The best shape of cluster for the pair-hopping model on the sawtooth chain at n = 3/4

Spin-½ electrons move on an infinite one-dimensional lattice with sites A and B in each cell. Each cell's bonds, with the far end's cell offset in brackets, are of two types:
  α (base): A–A(1), with t = 1, W = −2
  β (teeth): A–B, B–A(1), with t = 2, W = −8
Coordination numbers are 4 for A, and 2 for B.

  H = Σ_bonds [−t T_ij − W P_ij] + Σ_sites U d_i,

with T_ij = Σ_σ (c†_iσ c_jσ + h.c.), n_i = n_i↑ + n_i↓, d_i = n_i↑ n_i↓ and P_ij = c†_i↑ c†_i↓ c_j↓ c_j↑ + h.c. Here U = 4. There are n = 3/4 electrons per site, or 3/2 per cell, and e is the ground-state energy per site.

Which of these clusters of five sites gives the highest lower bound on e? Sites are named by position, so B1 is site B of cell 1.
  (a) A0 A1 A2 A3 B3
  (b) B0 A1 A2 A3 B3
  (c) A0 B0 A1 A2 A3
  (d) A0 A1 B1 A2 A3
  (e) A0 B0 A1 A2 B2
  (f) A0 A1 B1 A2 B2
  (g) B0 A1 B1 A2 B2
  (h) A0 B0 A1 B1 A2

Bounds are rounded outwards (lower ones down, upper ones up). Gaps come from the printed numbers.

Averaging a ground state over the lattice's symmetries keeps its energy and gives equivalent terms equal means. So if a cluster operator h has the same total coefficient, for each type of term, as one cell of H − μ Σ n_i, then 2e − 1.5μ = ⟨h⟩, which is at least the lowest level λ of h over all sectors of particle number and Sᶻ. Each bound has its own best μ, and a cluster's means refer to a mixture of the lowest states of h with the right density. A cell has one α bond and two β bonds, so with the sites numbered as listed, equal weights are:
cluster | bonds | shape | weight of a bond (α, β) | of a site (A, B)
(a) | α 12 23 34, β 45 | path | 1/3, 2 | 1/4, 1
(b) | α 23 34, β 12 45 | path | 1/2, 1 | 1/3, 1/2
(c) | α 13 34 45, β 12 23 | triangle, two dangling sites | 1/3, 1 | 1/4, 1
(d) | α 12 24 45, β 23 34 | triangle, two dangling sites | 1/3, 1 | 1/4, 1
(e) | α 13 34, β 12 23 45 | triangle, two dangling sites | 1/2, 2/3 | 1/3, 1/2
(f) | α 12 24, β 23 34 45 | triangle, two dangling sites | 1/2, 2/3 | 1/3, 1/2
(g) | α 24, β 12 23 34 45 | triangle, two dangling sites | 1, 1/2 | 1/2, 1/3
(h) | α 13 35, β 12 23 34 45 | two triangles | 1/2, 1/2 | 1/3, 1/2

Upper bounds come from trial states. Uncorrelated sites, filled at random so as to minimize just the on-site terms, have energy 0. A Hartree–Fock state in a quadrupled cell (local spins up to 0.24, hardly any net spin, densities that differ by up to 0.50 on equivalent sites) gives e ≤ −1.5246. Matrix-product states of bond dimension 16, 40 and 100 give e ≤ −2.9423, −2.9463 and −2.9468. A gap is the distance from a lower bound to −2.9468, relative to the energy 2.9468 gained over the uncorrelated sites.

Each bound is at its best μ. N lists the particle numbers in one optimal mixture, with uncertified probabilities.
cluster | equal weights | optimized weights | gap | N | seconds
(a) | −7.0668 | −5.0345 | 71% | 2 (0.119), 4 (0.826), 6 (0.054), others (0.001) | 0.4
(b) | −6.0130 | −5.0075 | 70% | 2 (0.10), 4 (0.90) | 0.1
(c) | −4.4692 | −3.4669 | 18% | 2 (0.361), 4 (0.574), 5 (0.006), 6 (0.055), others (0.004) | 0.2
(d) | −4.3275 | −3.4417 | 17% | 2 (0.26), 4 (0.74) | 0.2
(e) | −4.3427 | −3.4615 | 17% | 2 (0.16), 3 (0.03), 4 (0.81) | 0.2
(f) | −4.1807 | −3.2291 | 9.6% | 2 (0.12), 3 (0.02), 4 (0.86) | 0.3
(g) | −3.4660 | −3.2225 | 9.4% | 2 (0.12), 4 (0.88) | 0.1
(h) | −3.2967 | −3.1739 | 7.7% | 2 (0.12), 4 (0.88) | 0.2

Cluster (h) is best either way. Here a cluster with more bonds always gives the better optimized bound. Reweighting helps (a) most, by 2.0323.

The weights of (a), at μ = −5.72, round to
  h = −0.21 T_23 − 0.79 T_34 − 4 T_45 + 0.59 P_23 + 1.41 P_34 + 16 P_45 + 0.38 d_2 − 6.3 d_3 + 9.92 d_4 + 4 d_5 − 0.05 n_2 + 3.21 n_3 + 2.56 n_4 + 5.72 n_5.
With 0, 1, 2, … electrons the lowest levels are about 0.00, −0.29, −1.496, −1.496, −1.496, −1.492, −1.482, −0.76, −0.42, 15.53, 30.88. The proved minimum gives e ≥ [−1.4965 − 5.72 × 1.5]/2 ≥ −5.0383. A separate certificate, not shown, has less rounded coefficients, and its own minimum over all particle numbers gives −5.0345.

The weights of (g), at μ = −1.79, round to
  h = −T_24 − 0.9(T_12 + T_45)/2 − 3.1(T_23 + T_34)/2 + 2 P_24 + 4(P_12 + P_45)/2 + 12(P_23 + P_34)/2 + 4(d_2 + d_4)/2 + 2.25(d_1 + d_5)/2 + 1.75 d_3 + 1.79(n_2 + n_4)/2 + 0.01(n_1 + n_5)/2 + 1.78 n_3.
The levels are about 0.00, −1.64, −3.761, −3.67, −3.760, −3.03, −2.36, 0.56, 2.27, 10.09, 15.16. The proved minimum gives e ≥ [−3.7610 − 1.79 × 1.5]/2 = −3.2230. A separate certificate with less rounded coefficients gives −3.2225.

For (h), at μ = −1.88, h is the sum over rows of the coefficient times the average of the operators.
operators | equal share | mean at equal shares (uncertified) | optimized coefficient, rounded
T_ij on β bonds, total −4:
  T_12, T_45 | 1/2 | 0.01 | −1.76
  T_23, T_34 | 1/2 | 0.06 | −2.24
d_i on A, total 4:
  d_1, d_5 | 2/3 | 0.33 | 2.31
  d_3 | 1/3 | 0.34 | 1.69
P_ij on β bonds, total 16:
  P_12, P_45 | 1/2 | −0.68 | 5.56
  P_23, P_34 | 1/2 | −0.54 | 10.44
n_i on A, total 1.88:
  n_1, n_5 | 2/3 | 0.68 | 0.32
  n_3 | 1/3 | 0.74 | 1.56
The terms that leave no choice add −(T_13 + T_35)/2 + 4(d_2 + d_4)/2 + 2(P_13 + P_35)/2 + 1.88(n_2 + n_4)/2.
The levels are about 0.00, −1.26, −3.530, −3.487, −3.527, −2.80, −2.03, 1.49, 3.47, 10.83, 15.52. The proved minimum gives e ≥ [−3.5300 − 1.88 × 1.5]/2 = −3.1750. A separate certificate with less rounded coefficients gives −3.1739. Equal weights let ⟨P_23⟩ exceed ⟨P_12⟩ by 0.14, and the optimum brings both to about −0.59.

The gap 0.2271 of (h) splits among the terms of H by the difference of their uncertified means:
term | coefficient per site | mean in the bound | in the best trial state | part of the gap
T_ij on α bonds | −0.5 | 0.3608 | 0.2912 | 0.035
T_ij on β bonds | −2 | 0.0564 | 0.0572 | −0.002
d_i on A | 2 | 0.3541 | 0.3560 | 0.004
d_i on B | 2 | 0.3681 | 0.3697 | 0.003
P_ij on α bonds | 1 | 0.3812 | 0.3260 | −0.055
P_ij on β bonds | 8 | −0.5883 | −0.5580 | 0.242

Two shapes can share H, each adding its own λ. Pairing (h) with (a), (b), (c), (d), (e), (f) or (g) gains nothing at this precision.

Result: −3.1739 ≤ e ≤ −2.9468, a gap of 7.7%. The lower bound comes from the separate certificate for cluster (h). The best mean-field energy found, −1.5246, is too high by 1.4222 to 1.6493.

With U and W tripled, the optimized bounds become (a) −15.0873, (b) −15.0021, (c) −10.0501, (d) −9.9648, (e) −10.0269, (f) −9.2791, (g) −9.2163 and (h) −9.1791, so the lead is unchanged.